Diamagnetism and the Landau bound combined

(a) A particle in the plane has H = Π² + V, where Π = p − A and ħ = 2m = 1. The field curl A is B = 3r² + 8, and V = r⁶/2. Enclose its lowest energy E₀ over all angular momenta.
(b) As in (a), with V = 2r⁶.
(c) As in (a), with V = 4r⁶.

Bounds are rounded outwards (lower ones down, upper ones up). Gaps and percentages come from the rounded numbers as printed.

(a) As [Π₁, Π₂] = iB, Π² − B is a square. By the diamagnetic inequality also Π² ≥ div W − W² for any radial field W, with div W = W′ + W/r. Mixing them in shares θ and 1 − θ gives H ≥ U = V + θB + (1 − θ)(div W − W²).

θ = 1 has U = r⁶/2 + 3r² + 8, and so E₀ ≥ 8.

θ = 0 with W = r has
  U = r⁶/2 + (2 − r²) = r⁶/2 − r² + 2
  U − 5/4 = r⁶/2 − r² + 3/4 = (r² − 1)²(r²/2 + 3/4) + r⁴/4 ≥ 0
so E₀ ≥ 5/4 = 1.25.

θ = 9/10 with W = 16r/3 has
  U = r⁶/2 + (9/10)(3r² + 8) + (1/10)(32/3 − 256r²/9) = r⁶/2 − 13r²/90 + 124/15
  U − 247/30 = r⁶/2 − 13r²/90 + 1/30 = (r² − 1/3)²(r²/2 + 3/10) + r⁴/30 ≥ 0
so E₀ ≥ 247/30 > 8.23.

Upper bound. Take A azimuthal, of size 3r³/4 + 4r. Radial states see the potential 17r⁶/16 + 6r⁴ + 16r². The state ψ = e^(−ar²/2) has ⟨rⁿ⁺²⟩/⟨rⁿ⟩ = (n + 2)/(2a), and kinetic energy a. So ⟨H⟩ = a + 51/(8a³) + 12/a² + 16/a, which has a minimum near a = 4.69, and a = 9/2 gives E₀ ≤ 9/2 + 17/243 + 16/27 + 32/9 = 4237/486 < 8.72.

So 8.23 ≤ E₀ ≤ 8.72, a gap of 5.7% of ⟨Π²⟩ (8.67). Numerically (uncertified) E₀ ≈ 8.697. On the same scale the lower bounds 8.00, 1.25 and 8.23 miss it by 8.0%, 86% and 5.4%, and the upper by 0.27%.

(b) θ = 1 has U = 2r⁶ + 3r² + 8, and so E₀ ≥ 8.

θ = 0 with W = r³/2 + 3r/2 has
  U = 2r⁶ + (−r⁶/4 − 3r⁴/2 − r²/4 + 3) = 7r⁶/4 − 3r⁴/2 − r²/4 + 3
  U − 21/8 = 7r⁶/4 − 3r⁴/2 − r²/4 + 3/8 = (r² − 2/3)²(7r²/4 + 5/6) + r²/12 + 1/216 ≥ 0
so E₀ ≥ 21/8 = 2.625.

θ = 9/10 with W = r³ + 11r/2 has
  U = 2r⁶ + (9/10)(3r² + 8) + (1/10)(−r⁶ − 11r⁴ − 105r²/4 + 11) = 19r⁶/10 − 11r⁴/10 + 3r²/40 + 83/10
  U − 33/4 = 19r⁶/10 − 11r⁴/10 + 3r²/40 + 1/20 = (19/10)r²(r² − 1/2)² + (4/5)(r² − 1/4)² ≥ 0
so E₀ ≥ 33/4 = 8.25.

Upper bound. Take A azimuthal, of size 3r³/4 + 4r. Radial states see the potential 41r⁶/16 + 6r⁴ + 16r². The state ψ = e^(−ar²/2) has ⟨rⁿ⁺²⟩/⟨rⁿ⟩ = (n + 2)/(2a), and kinetic energy a. So ⟨H⟩ = a + 123/(8a³) + 12/a² + 16/a, which has a minimum near a = 4.80, and a = 5 gives E₀ ≤ 5 + 123/1000 + 12/25 + 16/5 = 8803/1000 = 8.803.

So 8.250 ≤ E₀ ≤ 8.803, a gap of 6.4% of ⟨Π²⟩ (8.67). Numerically (uncertified) E₀ ≈ 8.7747. On the same scale the lower bounds 8.000, 2.625 and 8.250 miss it by 8.9%, 71% and 6.1%, and the upper by 0.33%.

(c) θ = 1 has U = 4r⁶ + 3r² + 8, and so E₀ ≥ 8.

θ = 0 with W = 3r³/2 + 3r/2 has
  U = 4r⁶ + (−9r⁶/4 − 9r⁴/2 + 15r²/4 + 3) = 7r⁶/4 − 9r⁴/2 + 15r²/4 + 3
  U − 3 = 7r⁶/4 − 9r⁴/2 + 15r²/4 = (7/4)r²(r² − 9/7)² + 6r²/7 ≥ 0
so E₀ ≥ 3.

θ = 9/10 with W = 5r³/2 + 11r/2 has
  U = 4r⁶ + (9/10)(3r² + 8) + (1/10)(−25r⁶/4 − 55r⁴/2 − 81r²/4 + 11) = 27r⁶/8 − 11r⁴/4 + 27r²/40 + 83/10
  U − 83/10 = 27r⁶/8 − 11r⁴/4 + 27r²/40 = (27/8)r²(r² − 11/27)² + 31r²/270 ≥ 0
so E₀ ≥ 83/10 = 8.3.

Upper bound. Take A azimuthal, of size 3r³/4 + 4r. Radial states see the potential 73r⁶/16 + 6r⁴ + 16r². The state ψ = e^(−ar²/2) has ⟨rⁿ⁺²⟩/⟨rⁿ⟩ = (n + 2)/(2a), and kinetic energy a. So ⟨H⟩ = a + 219/(8a³) + 12/a² + 16/a, which has a minimum near a = 4.93, and a = 5 gives E₀ ≤ 5 + 219/1000 + 12/25 + 16/5 = 8899/1000 < 8.90.

So 8.30 ≤ E₀ ≤ 8.90, a gap of 6.9% of ⟨Π²⟩ (8.69). Numerically (uncertified) E₀ ≈ 8.870. On the same scale the lower bounds 8.00, 3.00 and 8.30 miss it by 10%, 68% and 6.6%, and the upper by 0.35%.